Particular solutions in a convex triangle

The vertices are A(0, 0), B(9, 0) and C(1, 4), anticlockwise. Enclose the lowest eigenvalues of the continuum −∇² with hard walls.

Bounds are rounded outwards (lower ones down, upper ones up), and the relative error ε is rounded up.

In polar coordinates about a corner, with θ = 0 on the next side and continuous across the polygon, write [ν] = J_ν(1.23r) sin νθ. If ν is a multiple of 180°/angle, this vanishes on both adjacent sides. The sum u of the terms below solves −∇²u = 1.23²u exactly, and is fitted to be small on the walls. Every fit starts from an accurate finite-element estimate of the level.

corner | angle | terms | r, θ at (2.5, 1.5) | value there
A | 75.96° | 0.74[2.370] + 0.38[4.739] + 0.13[7.109] | 2.915, 31.0° | 0.3516
B | 26.57° | 1.02[6.776] | 6.671, 13.6° | 0.3469
C | 77.47° | 0.63[2.323] − 0.31[4.647] + 0.12[6.970] | 2.915, 45.0° | 0.3009

side | u at its midpoint, corner by corner | proved bound on its size along the side
AB | −0.0085 | 0.018
BC | −0.0076 | 0.020
CA | 0.020 | 0.021

On the disc of radius 1.5 about (2.5, 1.5), the angular mean of u is 0.999 J₀(1.23r), whose square integrates to 0.999²π×1.5²(J₀² + J₁²), with J₀ = 0.314 and J₁ = 0.582 at the rim. So ‖u‖ ≥ 1.75. Then ε = (wall maximum)√area/‖u‖ ≤ 0.021√18/1.75 ≤ 0.051, and Moler–Payne puts a level between 1.23²/(1 ± ε), in [1.43, 1.60]. It is λ₁, since finite elements prove λ₂ ≥ 2.73. Longer sums, with the wavenumber refitted, give:

terms | relative error ε | lower | upper | time
8 | 0.037 | 1.47 | 1.59 | 60 ms
16 | 0.0093 | 1.514 | 1.543 | 0.1 s
24 | 0.0034 | 1.523 | 1.534 | 0.1 s
32 | 0.0015 | 1.5259 | 1.5306 | 0.2 s
40 | 0.00085 | 1.5269 | 1.5296 | 0.1 s
48 | 0.00066 | 1.5272 | 1.5293 | 0.2 s

With one corner left out and all 24 terms placed at the others, ε is 0.0023 without B (ν = 6.776), 0.0014 without C (ν = 2.323) and 0.0013 without A (ν = 2.370).

Higher levels are enclosed in the same way, and numbered by finite-element bounds on their neighbours.

level | the one before ≤ | the next ≥ | ε, 48 terms | enclosure
2 | 1.53 | 4.16 | 0.0038 | 2.746 to 2.768
3 | 2.76 | 4.31 | 0.0013 | 4.215 to 4.227
4 | 4.23 | 5.82 | 0.0031 | 4.368 to 4.396